The order of the S and P 1s 3ℓ levels of charges −1, −1, +10 with masses 1, 1, ∞ in a plane

Particles 1, 2 and 3 have charges −1, −1, +10 and masses 1, 1, ∞, and move in a continuous plane, with 1/r potentials. The first two are identical, with spin ½. With ħ = 1,
H = p₁²/2 + p₂²/2 − 10/r₁ − 10/r₂ + 1/r₁₂,
where r₁ and r₂ are measured from particle 3.
Without the repulsion, the second ³S, the third ¹S, the second ³P and the second ¹P levels coincide, in the shell 1s 3ℓ. Here S means angular momentum 0 with even parity under reflection, and P angular momentum 1. The superscripts 1 and 3 mean symmetry and antisymmetry in the positions of 1 and 2. In all these sectors the continuum starts at E∞ = −200, the 1s energy of the pair (1, 3). Prove in which order the levels lie, by enclosing their binding energies B = E∞ − E.

Bounds and intervals are rounded outwards (lower ends down, upper ends up). So are the percentages, which come from the printed intervals.

First-order perturbation theory, which proves no order, starts from B = 8.000 and raises the energies by these amounts:
level | direct repulsion | exchange | B
³S | 1.483 | −0.087 | 6.604
¹S | 1.483 | 0.087 | 6.430
³P | 1.631 | −0.073 | 6.442
¹P | 1.631 | 0.073 | 6.296
It suggests the energy order ³S < ³P < ¹S < ¹P.

A proof needs an upper bound on one level to fall below a lower bound on another. Bazley's projection replaces 1/r₁₂ by the inverse of the matrix of r₁₂ on j hydrogenic states, which by Cauchy–Schwarz lowers every level. It bounds B for each level and for the next one of its sector:
level | j | B ≤ | next level's B ≤ | exponents of r₁, r₂ in its trial function
³S | 7 | 6.822 | 3.460 | (20, 4.7) (23, 23)
¹S | 9 | 6.812 | 3.460 | (20, 6.1) (23, 23)
³P | 7 | 6.737 | 3.430 | (20, 6.1) (23, 23)
¹P | 7 | 6.726 | 3.430 | (20, 6.1) (23, 23)

With ρ the bound on the next level, Temple's inequality E ≥ ⟨H⟩ − σ²/(ρ − ⟨H⟩) turns a function of small variance σ² into a lower bound, and Lehmann's method picks the best one. Rayleigh–Ritz gives the upper bound. The functions are those exponentials times angular factors and polynomials of degree up to Ω in r₁, r₂, r₁₂, with exact cusps. Some exponents were tuned beforehand with dozens of terms, which the times leave out. Brackets give the best interval for B so far, Bazley's bound included. A level is refined, up to Ω = 11 or 380 terms, only while its interval overlaps another's, and otherwise keeps its last one.
Ω = 3 (up to 15 terms, 0.1 s): ³S [6.592, 6.822], ¹S [4.707, 6.812], ³P [6.331, 6.737], ¹P [6.160, 6.726]. Nothing new is decided.
Ω = 4 (up to 37 terms, 0.3 s): ³S [6.652, 6.676], ¹S [6.350, 6.812], ³P [6.489, 6.581], ¹P [6.378, 6.499]. In energy, this puts ³S below ³P and ¹P.
Ω = 5 (up to 73 terms, 1 s): ³S [6.65507, 6.65585], ¹S [6.491, 6.563], ³P [6.5092, 6.5168], ¹P [6.401, 6.414]. In energy, this puts ³S below ¹S; ¹S below ¹P; ³P below ¹P.
Ω = 6 (up to 126 terms, 2 s): ¹S [6.511, 6.525], ³P [6.51136, 6.51182]. Nothing new is decided.
Ω = 7 (up to 199 terms, 5 s): ¹S [6.5137, 6.5180], ³P [6.511549, 6.511600]. In energy, this puts ¹S below ³P.

So the energies obey ³S < ¹S < ³P < ¹P. Between neighbours whose order is proved, B falls by 2.0 to 2.2% from ³S to ¹S, 0.032 to 0.099% from ¹S to ³P and 1.4 to 1.7% from ³P to ¹P. First order misplaces ³P below ¹S. Upper bounds on the energies alone would have put, for example, ³P below ¹S at Ω = 5.